Boundary terms in a cluster bound for the pair-hopping model on the chain at n = 1

Spin-½ electrons move on an infinite one-dimensional lattice. The bonds are j–(j+1). Each site has two bonds.

  H = Σ_bonds [−t T_ij − W P_ij],

with T_ij = Σ_σ (c†_iσ c_jσ + h.c.) and P_ij = c†_i↑ c†_i↓ c_j↓ c_j↑ + h.c. Here t = 1 and W = 0.5. There is n = 1 electron per site, and e is the ground-state energy per site.

Take 4 consecutive sites, numbered 1 to 4. Which equalities between the means of equivalent operators raise its lower bound on e most, starting from equal weights?

Bounds are rounded outwards (lower ones down, upper ones up). Gaps and percentages come from the printed numbers.

Averaging a ground state over the lattice's symmetries keeps its energy and gives equivalent terms equal means. So if a cluster operator h has the same total coefficient, for each type of term, as one cell of H, then e = ⟨h⟩, which is at least the lowest level λ of h over all sectors of particle number and Sᶻ. Particle–hole symmetry makes a chemical potential unnecessary. A cluster's means refer to the lowest state of h, or to a mixture if there are several. The cluster has the bonds 12 23 34. Equal weights give
  h = −(1/3)(T_12 + T_23 + T_34) − (1/6)(P_12 + P_23 + P_34),
and e ≥ −1.6540. The largest sector has 36 states. Some of the means that should agree are (uncertified)
  T_12 1.810, T_23 0.812;
  P_12 0.472, P_23 0.117.

Upper bounds come from trial states. Uncorrelated sites, filled at random, have energy 0. A Hartree–Fock state with no appreciable local spins and about equal densities on all sites gives e ≤ −1.3745. Matrix-product states of bond dimension 16, 40 and 100 give e ≤ −1.3768, −1.3835 and −1.3847. A gap is the distance from a lower bound to −1.3847, relative to the energy 1.3847 gained over the uncorrelated sites.

If operators F and G are equivalent in the lattice, a multiple of F − G may be added to h, and the best one forces ⟨F⟩ = ⟨G⟩. Below, operators are averaged over the permutations generated by (1 4)(2 3). We write q_i = n_i − 1 and Y_ij = Σ_σ (c†_iσ c_jσ + h.c.)(n_i,−σ − n_j,−σ)². For the five types of operator whose means disagree most, among simple ones on up to three orbitals, imposing just the most violated relation gives
  Y_12 − Y_23, with mean 1.171: e ≥ −1.5531;
  T_12 − T_23, with mean 0.998: e ≥ −1.5521;
  q_2² T_34 − q_1² T_23, with mean 0.553: e ≥ −1.5984;
  q_2 q_3 − q_1 q_2, with mean 0.375: e ≥ −1.5734;
  P_12 − P_23, with mean 0.355: e ≥ −1.5721.
Each step below makes such trials and keeps the best, reoptimizing all coefficients.
step | F | G | ⟨F⟩, ⟨G⟩ before | both after | lower bound | its rise as a share of the starting gap
1 | T_12 | T_23 | 1.810, 0.812 | 1.400 | −1.5521 | 38%
2 | P_12 | P_23 | 0.313, 0.286 | 0.298 | −1.5509 | 0.4%
3 | q_1² T_23 | q_2² T_34 | 0.779, 0.767 | 0.768 | −1.5509 | 0%

Step 3 brings in operators that h did not contain. Rounded to three decimals, the final certificate adds to h
  0.167(T_12 − T_23) + 0.09(P_12 − P_23) + 0.005(q_1² T_23 − q_2² T_34).
With 0, 1, 2, … electrons the lowest levels are about 0.00, −0.60, −1.32, −1.43, −1.551, −1.43, −1.32, −0.60, 0.00. The proved minimum gives e ≥ −1.5509.

Optimizing the weights of H's terms imposes 2 relations and gives −1.5509. Whole families, with S_i the spin at i and X_ij = Σ_σ (c†_iσ c_jσ + h.c.)(n_i,−σ − ½), add next to nothing to that. The trials were of q_i², X_ij, q_k² T_ij, q_i q_j, S_i·S_j, q_i² q_j², q_k² S_i·S_j and Y_ij, alone and in combination.

The gap 0.1662 of the best bound splits among the terms of H by the difference of their uncertified means:
term | coefficient per site | mean in the bound | in the best trial state | part of the gap
T_ij | −1 | 1.402 | 1.262 | 0.140
P_ij | −0.5 | 0.298 | 0.246 | 0.026

Result: −1.5509 ≤ e ≤ −1.3847, a gap of 12%. The lower bound comes from step 3, as worked above.